Testing a local energy checked on a grid for a quartic single well

(a) A particle on the line has H = −d²/dx² + V with V = 9x⁴ + x/4 (ħ²/2m = 1). E₀ is its lowest energy. Let C be the least value of Hξ/ξ at x = −2, −1, 0, 1 and 2, where ξ > 0 has −ξ′/ξ = 3x. Prove or refute the claim E₀ ≥ C.
(b) As in (a), with V = 9x⁴ + 2x and −ξ′/ξ = 5x/2.

Bounds are rounded outwards (lower ones down, upper ones up). Gaps and percentages come from the rounded numbers as printed.

(a) The local energy is 9x⁴ + x/4 + 3 − 9x², with the values
  x = −2: 144 − 36 − 1/2 + 3 = 221/2
  x = −1: 9 − 9 − 1/4 + 3 = 11/4
  x = 0: 3
  x = 1: 9 − 9 + 1/4 + 3 = 13/4
  x = 2: 144 − 36 + 1/2 + 3 = 223/2
so C = 11/4 = 2.75. But at x = −1/2 it is 9/16 − 9/4 − 1/8 + 3 = 19/16, which is lower, so Barta's inequality with ξ does not give C.

Take ψ = φ = e^(−3x²/2), so that ψ′/φ = −3x. Averaging over the normalized φ², x is Gaussian with mean 0 and variance 1/6, so ⟨x⟩ = 0, ⟨x²⟩ = 1/6 and ⟨x⁴⟩ = 1/12. Then
  kinetic = ⟨9x²⟩ = 3/2
  potential = ⟨9x⁴ + x/4⟩ = 3/4
and E₀ ≤ 3/2 + 3/4 = 9/4 = 2.25. That is less than C, so the claim is false.

A valid lower bound. For real W(x), integrating ‖ψ′ + Wψ‖² by parts gives H = A†A + U, with A = d/dx + W and U = V + W′ − W². As A†A ≥ 0, E₀ ≥ inf U, and a number lies under U if the difference can be written with no negative term. With W = ax, U = 9x⁴ − a²x² + x/4 + a, and inf U is largest near a = 2.04. For W = 2x,
  W′ = 2 and W² = 4x²
  U = 9x⁴ − 4x² + x/4 + 2
  U − 7/5 = 9x⁴ − 4x² + x/4 + 3/5 = 9(x² − 1/4)² + (1/2)(x + 1/4)² + 1/160 ≥ 0
so E₀ ≥ 7/5 = 1.4.

So 1.40 ≤ E₀ ≤ 2.25, a gap of 38% of the zero-point energy (2.24). Numerically (uncertified) E₀ ≈ 2.204. On the same scale the lower bound misses it by 36%, and the upper by 2.1%. C = 2.75 lies above the numerical E₀ by 24% of that scale.

(b) The local energy is 9x⁴ + 2x + 5/2 − 25x²/4, with the values
  x = −2: 144 − 25 − 4 + 5/2 = 235/2
  x = −1: 9 − 25/4 − 2 + 5/2 = 13/4
  x = 0: 5/2
  x = 1: 9 − 25/4 + 2 + 5/2 = 29/4
  x = 2: 144 − 25 + 4 + 5/2 = 251/2
so C = 5/2 = 2.5. But at x = −1/2 it is 9/16 − 25/16 − 1 + 5/2 = 1/2, which is lower, so Barta's inequality with ξ does not give C.

Take ψ = φ = e^(−3(x + 1/6)²/2), so that ψ′/φ = −3x − 1/2. Averaging over the normalized φ², x is Gaussian with mean −1/6 and variance 1/6, so ⟨x⟩ = −1/6, ⟨x²⟩ = 7/36 and ⟨x⁴⟩ = 145/1296. Then
  kinetic = ⟨9x² + 3x + 1/4⟩ = 7/4 − 1/2 + 1/4 = 3/2
  potential = ⟨9x⁴ + 2x⟩ = 145/144 − 1/3 = 97/144
and E₀ ≤ 3/2 + 97/144 = 313/144 < 2.18. That is less than C, so the claim is false.

A valid lower bound. With W = bx + a, U = 9x⁴ − b²x² + (2 − 2ab)x + b − a², and inf U is largest near a = 0.454 and b = 2.20. For W = 2x + 1/2,
  W′ = 2 and W² = 4x² + 2x + 1/4
  U = 9x⁴ − 4x² + 7/4
  U − 47/36 = 9x⁴ − 4x² + 4/9 = 9(x² − 2/9)² ≥ 0
so E₀ ≥ 47/36 > 1.30.

So 1.30 ≤ E₀ ≤ 2.18, a gap of 33% of the zero-point energy (2.66). Numerically (uncertified) E₀ ≈ 2.085. On the same scale the lower bound misses it by 30%, and the upper by 3.6%. C = 2.5 lies above the numerical E₀ by 16% of that scale.